Order of two Bloch levels at Γ in a body-centred tetragonal lattice with space group I4̄

A particle in the infinite continuum has H = −∇² + V, with

V = −1.5 C₁ − 1.5 C₂
C₁ = cos x cos z + cos y cos z
C₂ = cos(2x + y) sin z − cos(x − 2y) sin z

The coordinates are the phases bᵢ·r of the conventional cell's reciprocal basis, so ∇² = ∂x² + ∂y² + 0.25∂z², with energies in units of ħ²b₁²/2m. Reciprocal vectors G = (h, j, l) have integer entries with h + j + l even, and |G|² = h² + j² + 0.25l².

At Bloch vector k = (0, 0, 0), sector A is odd under (x, y, z) → (−y, x, −z). Sector B is even under (−y, x, −z). Bound their lowest levels, E_A and E_B, and Δ = E_B − E_A.

Bounds are rounded outwards (lower ones down, upper ones up). Percentages, and bounds on Δ for this V, come from the printed numbers.

Term by term V ≥ −(1.5×2 + 1.5×2) = −6, and subdividing the cell proves V ≥ v = −3.5.

Sector A has symmetrized waves of kinetic energy 1, 1.25, 1.25, …, of which 15 are needed.

function | kinetic energy t | mean square
f₁ = sin 2z | 1 | 1/2
f₂ = cos x sin z + cos y sin z | 1.25 | 1/2
f₃ = sin x sin y | 2 | 1/4
f₄ = sin x sin y cos 2z | 3 | 1/8
f₅ = cos x cos y sin 2z | 3 | 1/8
f₆ = cos x sin 3z + cos y sin 3z | 3.25 | 1/2
f₇ = cos 2x − cos 2y | 4 | 1
f₈ = cos 2x cos 2z − cos 2y cos 2z | 5 | 1/2
f₉ = cos 2x sin 2z + cos 2y sin 2z | 5 | 1/2
f₁₀ = cos(2x + y) cos z − cos(x − 2y) cos z | 5.25 | 1/2
f₁₁ = cos(2x + y) cos 3z − cos(x − 2y) cos 3z | 7.25 | 1/2
f₁₂ = sin 2x sin 2y | 8 | 1/4
f₁₃ = sin 2x sin 2y cos 2z | 9 | 1/8
f₁₄ = cos(3x + y) − cos(x − 3y) | 10 | 1
f₁₅ = cos(3x + y) cos 2z − cos(x − 3y) cos 2z | 11 | 1/2

C₁f₁ = (1/2) f₂ + (1/2) f₆
C₂f₁ = (1/2) f₁₀ − (1/2) f₁₁
Vf₁ = −0.75 f₂ − 0.75 f₆ − 0.75 f₁₀ + 0.75 f₁₁
C₁f₂ = (1/2) f₁ + f₅ + (1/4) f₉
C₂f₂ = −(1/2) f₃ + (1/2) f₄ + (1/4) f₇ − (1/4) f₈ − (1/2) f₁₂ + (1/2) f₁₃ + (1/4) f₁₄ − (1/4) f₁₅
Vf₂ = −0.75 f₁ + 0.75 f₃ − 0.75 f₄ − 1.5 f₅ − 0.375 f₇ + 0.375 f₈ − 0.375 f₉ + 0.75 f₁₂ − 0.75 f₁₃ − 0.375 f₁₄ + 0.375 f₁₅

So f₁ has energy θ = 1, and squared couplings (after normalization) w₂ = 0.75² = 0.5625, w₆ = 0.75² = 0.5625, w₁₀ = 0.75² = 0.5625 and w₁₁ = 0.75² = 0.5625. Orthogonal to f₁ and f₂, H ≥ t + v ≥ 1.25 − 3.5 = −2.25. So E = −2.26 is a lower bound if the Schur complement of H − E on f₁ and f₂ is nonnegative. Each other function lowers that by at most the product of its couplings over t + v − E, which leaves 1/2 × [[a, b], [b, c]], with
a = 3.26 − 0.5625/2.01 − 0.5625/4.01 − 0.5625/6.01 ≥ 2.746
c = 3.51 − 0.28125/0.76 − 0.703125/1.76 − 0.28125/2.76 − 0.28125/3.76 − 0.28125/6.76 − 0.140625/7.76 − 0.28125/8.76 − 0.140625/9.76 ≥ 2.457
b = −0.75
As a > 0 and ac ≥ b², E_A ≥ −2.26. From above, f₁ + u f₂ has energy (1 − 1.5 u + 1.25 u²)/(1 + u²), and u = 0.85 gives E_A ≤ 0.37.

Sector B starts at t = 0, 1, 1.25, …, of which twelve are needed.

function | t | mean square
g₁ = 1 | 0 | 1
g₂ = cos 2z | 1 | 1/2
g₃ = cos x cos z + cos y cos z | 1.25 | 1/2
g₄ = cos x cos y | 2 | 1/4
g₅ = cos x cos y cos 2z | 3 | 1/8
g₆ = sin x sin y sin 2z | 3 | 1/8
g₇ = cos 2x + cos 2y | 4 | 1
g₈ = cos 2x cos 2z + cos 2y cos 2z | 5 | 1/2
g₉ = cos 2x sin 2z − cos 2y sin 2z | 5 | 1/2
g₁₀ = cos(2x + y) sin z − cos(x − 2y) sin z | 5.25 | 1/2
g₁₁ = sin 2x sin 2y sin 2z | 9 | 1/8
g₁₂ = cos(3x + y) sin 2z − cos(x − 3y) sin 2z | 11 | 1/2

C₁g₁ = g₃
C₂g₁ = g₁₀
Vg₁ = −1.5 g₃ − 1.5 g₁₀
C₁g₃ = (1/2) g₁ + (1/2) g₂ + g₄ + g₅ + (1/4) g₇ + (1/4) g₈
C₂g₃ = −(1/2) g₆ + (1/4) g₉ − (1/2) g₁₁ + (1/4) g₁₂
Vg₃ = −0.75 g₁ − 0.75 g₂ − 1.5 g₄ − 1.5 g₅ + 0.75 g₆ − 0.375 g₇ − 0.375 g₈ − 0.375 g₉ + 0.75 g₁₁ − 0.375 g₁₂

Here θ = 0, and w₃ = 1.5²/2 = 1.125 and w₁₀ = 1.5²/2 = 1.125. Keeping g₁ and g₃, with E = −2.76 below 1 − 3.5:
a = 2.76 − 1.125/4.51 ≥ 2.51
c = 2.005 − 0.28125/0.26 − 0.5625/1.26 − 0.3515625/2.26 − 0.140625/3.26 − 0.140625/4.26 − 0.0703125/8.26 − 0.0703125/10.26 ≥ 0.229
b = −0.75
As a > 0 and ac ≥ b², E_B ≥ −2.76. From above, g₁ + u g₃ has energy (−1.5 u + 0.625 u²)/(1 + 0.5 u²), and u = 0.81 gives E_B ≤ −0.60.

So far −3.13 ≤ Δ ≤ 1.66, which leaves the order open. Now let P project on a sector's n functions of least kinetic energy, listed above or not. Ritz's upper bound ignores the rest. Schur's lower bound keeps the couplings to them, but lowers V to −3.5 among them. Aronszajn's lowers W = V + 3.5 ≥ 0 to WP(PWP)⁻¹PW, and also bounds the second level, which Temple's inequality needs.

sector | n | Ritz (upper) | Schur | Aronszajn | Temple | (upper − best lower)/splitting | time
A | 1 | 1.00 | −2.45 | −2.27 | no bound | 388% | 4 ms
A | 3 | 0.37 | −1.67 | −1.53 | no bound | 226% | 4 ms
A | 8 | 0.05 | −0.50 | −0.40 | −6.25 | 53% | 4 ms
A | 18 | −0.10 | −0.26 | −0.24 | −0.82 | 17% | 5 ms
A | 40 | −0.1906 | −0.2010 | −0.2003 | −0.2818 | 1.2% | 10 ms
A | 89 | −0.19803 | −0.19865 | −0.19863 | −0.20794 | 0.071% | 26 ms
A | 199 | −0.1985563 | −0.1985608 | −0.1985607 | −0.1986811 | 0.00052% | 0.1 s
B | 1 | 0.00 | −2.71 | −2.51 | no bound | 298% | 4 ms
B | 4 | −0.69 | −2.14 | −1.72 | no bound | 122% | 4 ms
B | 9 | −0.90 | −1.19 | −1.14 | −1.95 | 28% | 5 ms
B | 25 | −1.024 | −1.048 | −1.046 | −1.178 | 2.6% | 7 ms
B | 57 | −1.0402 | −1.0414 | −1.0413 | −1.0537 | 0.13% | 15 ms
B | 127 | −1.041102 | −1.041130 | −1.041129 | −1.041655 | 0.0032% | 46 ms
B | 286 | −1.04112600 | −1.04112614 | −1.04112614 | −1.04113057 | 1.7×10⁻⁵% | 0.2 s

Hence −0.84256984 ≤ Δ ≤ −0.84256530, and B is lower. Among all the levels at this k (uncertified), E_A is band 2 and E_B is band 1.

First-order perturbation theory gives Δ = −1. Second order gives 1 − 0.5625/0.25 − 0.5625/2.25 − 0.5625/4.25 − 0.5625/6.25 ≈ −1.7224 for A, which is provably too low, by about 181% of |Δ|. For B it gives 0 − 1.125/1.25 − 1.125/5.25 ≈ −1.1143, which is provably too low, by about 8.7% of |Δ|.

By Hellmann–Feynman, ⟨C⟩ is a level's slope in that term's amplitude. Every term has mean 0 in f₁ and g₁. The means in the converged states are uncertified, and the last column is proved.

term | mean in state A | in state B | Δ without the term
C₁ | 0.80 | 1.08 | [−0.917, −0.916]
C₂ | 0.36 | 0.14 | [−1.02, −1.01]